Two electrons in H₆⁴⁺, with neighbouring nuclei 0.8 bohr apart

Nuclei of charges 1, 1, 1, 1, 1 and 1 are fixed at the corners ±x, ±y and ±z of a regular octahedron of edge 0.8 bohr. In atomic units and in the continuum, an electron has h = −∇²/2 − Σ Zₖ/rₖ. Bound the lowest level E of H = h₁ + h₂ + 1/r₁₂.

Final and intermediate bounds are rounded outwards (lower ones down, upper ones up). Gaps come from the printed bounds.

1. The united atom. Sharing the kinetic energy and the repulsion as 1/6, 1/6, 1/6, 1/6, 1/6, 1/6 makes H an average of ions of charge 6. Their bare ground state has ⟨r₁₂⟩ = 35/96, so Bazley's projection gives E ≥ −36 + min(96/35, 27/2) = −1164/35 ≥ −33.26.

2. The two lowest levels e₁ and e₂ of h. With K = (κ² − ∇²)/2, each 1/rₖ is K/κ on e^(−κrₖ) and at most K/(2κ) on its K-orthogonal complement (Coulomb Sturmians). In K's inner product their normalized overlap is S = (1 + κd)e^(−κd) at distance d. So h's nth level is at least −κ²/2 if Σ Zₖ + λₙ ≤ 2κ, where λₙ is the nth largest eigenvalue of SₖₗZₗ.
At κ = 3.90, S is at most 0.1820 (d = 0.8) and 0.0657 (d = 0.8√2), and λ₁ is at most the largest row sum:
nuclei 1, 2, 3, 4, 5 and 6: 1 + 4·0.1820 + 0.0657 ≤ 1.794
As 6 + 1.794 ≤ 2·3.90, e₁ ≥ −3.90²/2 ≥ −7.61.
At κ = 3.46, S, rounded up by less than 0.001, is 0.237 and 0.099, and by interlacing λ₂ is at most the largest absolute row sum after subtracting 0.236 from every S:
nuclei 1, 2, 3, 4, 5 and 6: 0.764 + 4·0.001 + 0.138 = 0.906
As 6 + 0.906 ≤ 2·3.46, e₂ ≥ −5.99. Without repulsion, E ≥ −2·7.61 = −15.22.

3. Projecting on the unknown orbital. With Δ = e₂ − e₁, the dipole sum rule limits each coordinate's variance in h's ground state to 1/(2Δ), so ⟨r₁₂⟩ ≤ √(3/Δ) for two electrons in it. Bazley's bound 2e₁ + min(√(Δ/3), Δ) rises with both levels, so their lower bounds may stand in.
E ≥ −2·7.61 + min(√(1.62/3), 1.62) ≥ −14.49.

4. A trial state. Put both electrons in (1 + s)e^(−s) at the centre of charge, with s = 3r. Its kinetic energy is (3/14)·3², its self-repulsion is (5373/12544)·3, and its potential is 3·v(s), with v = 1/s − (1/s + 19/14 + 5s/7 + s²/7)e^(−2s).
Charge 6 at distance 0.8√(1/2): s ≤ 1.6971 and v ≥ 0.46940.
So E ≤ (3/7)·3² − 6·(6·0.46940) + (5373/12544)·3 ≤ −11.75.

Result: −14.49 ≤ E ≤ −11.75. Relative to the trial state's total binding, 11.75, the gaps are 183% (united atom), 29.5% (no repulsion) and 23.3% (sum rule). A Gaussian basis gives e₁ ≈ −6.67 and e₂ ≈ −3.86 (uncertified), with which step 3 would give −12.37.

Second case. Nuclei of charges 1, 1, 1, 1, 1 and 1 are fixed at the corners ±x, ±y and ±z of a regular octahedron of edge 1.1 bohr.

1. The united atom. As in the last case.

2. The two lowest levels e₁ and e₂ of h.
At κ = 3.69, S is at most 0.0874 (d = 1.1) and 0.0217 (d = 1.1√2), and λ₁ is at most the largest row sum:
nuclei 1, 2, 3, 4, 5 and 6: 1 + 4·0.0874 + 0.0217 ≤ 1.372
As 6 + 1.372 ≤ 2·3.69, e₁ ≥ −3.69²/2 ≥ −6.81.
At κ = 3.49, S, rounded up by less than 0.001, is 0.105 and 0.029, and by interlacing λ₂ is at most the largest absolute row sum after subtracting 0.104 from every S:
nuclei 1, 2, 3, 4, 5 and 6: 0.896 + 4·0.001 + 0.076 = 0.976
As 6 + 0.976 ≤ 2·3.49, e₂ ≥ −6.10. Without repulsion, E ≥ −2·6.81 = −13.62.

3. Projecting on the unknown orbital.
E ≥ −2·6.81 + min(√(0.71/3), 0.71) ≥ −13.14.

4. A trial state. Put both electrons in (1 + s)e^(−s) at the centre of charge, with s = 2.4r. Its kinetic energy is (3/14)·2.4², its self-repulsion is (5373/12544)·2.4, and its potential is 2.4·v(s), with v = 1/s − (1/s + 19/14 + 5s/7 + s²/7)e^(−2s).
Charge 6 at distance 1.1√(1/2): s ≤ 1.8668 and v ≥ 0.44664.
So E ≤ (3/7)·2.4² − 4.8·(6·0.44664) + (5373/12544)·2.4 ≤ −9.36.

Result: −13.14 ≤ E ≤ −9.36. Relative to the trial state's total binding, 9.36, the gaps are 255% (united atom), 45.5% (no repulsion) and 40.4% (sum rule). A Gaussian basis gives e₁ ≈ −5.35 and e₂ ≈ −3.47 (uncertified), with which step 3 would give −9.91.

Third case. Nuclei of charges 1, 1, 1, 1, 1 and 1 are fixed at the corners ±x, ±y and ±z of a regular octahedron of edge 1.4 bohr.

1. The united atom. Sharing the kinetic energy and the repulsion as 1/6, 1/6, 1/6, 1/6, 1/6, 1/6 makes H an average of ions of charge 6. Their bare ground state has ⟨r₁₂⟩ = 35/96, so Bazley's projection gives E ≥ −36 + min(96/35, 27/2) = −1164/35 ≥ −33.258.

2. The two lowest levels e₁ and e₂ of h.
At κ = 3.59, S is at most 0.0396 (d = 1.4) and 0.0067 (d = 1.4√2), and λ₁ is at most the largest row sum:
nuclei 1, 2, 3, 4, 5 and 6: 1 + 4·0.0396 + 0.0067 ≤ 1.166
As 6 + 1.166 ≤ 2·3.59, e₁ ≥ −3.59²/2 ≥ −6.445.
At κ = 3.50, S, rounded up by less than 0.001, is 0.044 and 0.008, and by interlacing λ₂ is at most the largest absolute row sum after subtracting 0.043 from every S:
nuclei 1, 2, 3, 4, 5 and 6: 0.957 + 4·0.001 + 0.036 = 0.997
As 6 + 0.997 ≤ 2·3.50, e₂ ≥ −6.125. Without repulsion, E ≥ −2·6.445 = −12.89.

3. Projecting on the unknown orbital.
E ≥ −2·6.445 + min(√(0.32/3), 0.32) = −12.57.

4. A trial state. Put both electrons in (1 + s)e^(−s) at the centre of charge, with s = 2r. Its kinetic energy is (3/14)·2², its self-repulsion is (5373/12544)·2, and its potential is 2·v(s), with v = 1/s − (1/s + 19/14 + 5s/7 + s²/7)e^(−2s).
Charge 6 at distance 1.4√(1/2): s ≤ 1.9799 and v ≥ 0.43192.
So E ≤ (3/7)·2² − 4·(6·0.43192) + (5373/12544)·2 ≤ −7.795.

Result: −12.57 ≤ E ≤ −7.795. Relative to the trial state's total binding, 7.795, the gaps are 327% (united atom), 65.4% (no repulsion) and 61.3% (sum rule). A Gaussian basis gives e₁ ≈ −4.475 and e₂ ≈ −3.133 (uncertified), with which step 3 would give −8.281.